A donor with three different masses

The masses along x, y and z are 1, 5/3 and 2.5. In effective atomic units H = ½p_x² + 0.3p_y² + 0.2p_z² − 1/r. Enclose E, the lowest level with odd parity under x → −x, odd parity under y → −y and odd parity under z → −z, in the 3D continuum.

Bounds are rounded outwards (lower ones down, upper ones up). Gaps and percentages come from the printed numbers.

Lowering every inverse mass to 0.4 leaves a Coulomb level with n = 4, so E ≥ −1/(2·0.4·4²) ≥ −0.07813. The kinetic energy contains 0.2(p_x² + p_y² + p_z²), 0.1(p_x² + p_y²) and 0.2p_x². Each can take part of the charge, as a Coulomb problem in 3, 2 and 1 dimensions with n ≥ 4, 5/2 and 1. Shares in the ratio 6.4 : 1.25 : 0.4 give E ≥ −1/16.1 ≥ −0.06212. From above, the trial function r³ e^(−λr) with nℓ, abs(m) = 4f, 2 has ⟨H⟩ = (1/3)λ² − 0.25λ, and λ = 0.37 gives E ≤ −0.04686.

To prove E ≥ ε, show that H − ε has no negative eigenvalue. For a share t of the kinetic energy, write H − ε = [t(p² + λ²)/2 − 1/r] + W. The bracket is diagonal in the Sturmians, which are Coulomb functions with the common exponent λ and ⟨1/r⟩ = 1. Its entries are tλn − 1, with n = radial nodes + ℓ + 1, so only the first few are negative. W is a sum of squares ‖Xψ‖². Projecting each Xψ on a few Sturmians can only lower it, and leaves a finite matrix (Bazley–Fox).

Take t = 0.4, λ = 0.51 and ε = −0.05203, so that W = 0.3p_x² + 0.1p_y² + 0.00001. Drop the last term, which is positive. Let c₁ to c₅ be ψ's coefficients on (nℓ, abs(m)) = (4f, 2), (5f, 2), (6f, 2), (6h, 4), (6h, 2). The bracket is nonnegative on all others, and on these it gives
  −0.184c₁² + 0.02c₂² + 0.224c₃² + 0.224c₄² + 0.224c₅².
Projected on n ≤ 5, the term in p_x² adds
  0.1923(c₁ + (5√2/44)c₂ − (1/11)c₃ − (7√15/44)c₄ + (7√5/44)c₅)²
  + 0.1043(c₂ + (√2/3)c₃ + (√30/30)c₄ − (√10/30)c₅)²
  + 0.07650(c₃)²
  + 0.07650(c₄)²
  + 0.07650(c₅)².
The term in p_y² adds
  0.06411(c₁ + (5√2/44)c₂ − (1/11)c₃ + (7√15/44)c₄ + (7√5/44)c₅)²
  + 0.03477(c₂ + (√2/3)c₃ − (√30/30)c₄ − (√10/30)c₅)²
  + 0.02550(c₃)²
  + 0.02550(c₄)²
  + 0.02550(c₅)².
The sum has the diagonal 0.0724, 0.166, 0.359, 0.428, 0.360. Eliminating c₅ down to c₁ gives the pivots 0.360, 0.426, 0.358, 0.155, 0.024. With no negative pivots, E ≥ −0.05203.

Now every square is projected on n ≤ N + 1 and ℓ ≤ max ℓ + 1. The upper bound is Rayleigh–Ritz's on n ≤ N, with its own λ, and both are checked in interval arithmetic.
N | max ℓ | functions | λ | t | lower | upper | gap/binding | seconds, given λ
4 | 3 | 1 | 0.5 | 0.4 | −0.0501 | −0.0466 | 0.072 | 0.08
5 | 4 | 2 | 0.5 | 0.39 | −0.0500 | −0.0468 | 0.066 | 0.08
6 | 5 | 5 | 0.5 | 0.39 | −0.048897 | −0.04870 | 0.0040 | 0.05
8 | 7 | 14 | 0.5 | 0.39 | −0.0488403 | −0.0488263 | 2.9e-4 | 0.05
10 | 9 | 30 | 0.6 | 0.27 | −0.04883394 | −0.04883288 | 2.2e-5 | 0.08
13 | 12 | 70 | 0.6 | 0.27 | −0.048833595 | −0.048833526 | 1.4e-6 | 0.07
17 | 13 | 154 | 0.6 | 0.27 | −0.0488335590 | −0.0488335556 | 7.0e-8 | 0.1
The binding energy obeys 0.0488335556 ≤ −E ≤ 0.0488335590, and relative gaps use its lower end. The earlier lower bounds fall short of the best upper one by 60% (heaviest mass), 27% (split charge) and 6.5% (the worked projection).

At N = 10 and ε = −0.04883394, W = 0.365p_x² + 0.165p_y² + 0.065p_z² + 0.00023394. Without the term in p_x², the bound is −0.077; without p_y², the bound is −0.062; without p_z², the bound is −0.0541.

Keeping only the lowest angular momenta, at N = 10 and the same λ, with t searched afresh:
max ℓ | its weight in ψ at N = 17 (uncertified) | lower | upper
3 | 0.9496 | −0.0508 | −0.0468
5 | 0.0486 | −0.048908 | −0.04871
7 | 0.0018 | −0.0488364 | −0.0488281

The best Ritz function's moments (uncertified), with the first trial's in brackets, are ⟨1/r⟩ ≈ 0.0977 (0.0925), ⟨x²⟩ ≈ 64.6 (54.8), ⟨y²⟩ ≈ 47.1 (54.8), ⟨z²⟩ ≈ 36.9 (54.8), ⟨p_x²⟩ ≈ 0.0392 (0.0456), ⟨p_y²⟩ ≈ 0.0529 (0.0456) and ⟨p_z²⟩ ≈ 0.0669 (0.0456).

Other levels, bounded the same way:
sector | level | lower | upper | level − E ≥ | ≤
even in x, even in y, even in z | 1 | −0.788937 | −0.788837 | −0.740104 | −0.740003
even in x, even in y, odd in z | 1 | −0.234201 | −0.234199 | −0.185368 | −0.185365
even in x, odd in y, even in z | 1 | −0.200920 | −0.200899 | −0.152087 | −0.152065

The sector's lowest level of H + gp_z² is concave in g, and its slope is the mean ⟨p_z²⟩. So the chords between lower bounds at ±g and E ≤ −0.0488335556 enclose that mean.
g | lower at g | lower at −g | mean ≥ | ≤
0.06 | −0.0453134725 | −0.0535676875 | 0.058 | 0.079
0.006 | −0.0484378527 | −0.0492409375 | 0.0659 | 0.0679
0.0006 | −0.0487934738 | −0.0488737610 | 0.06680 | 0.06701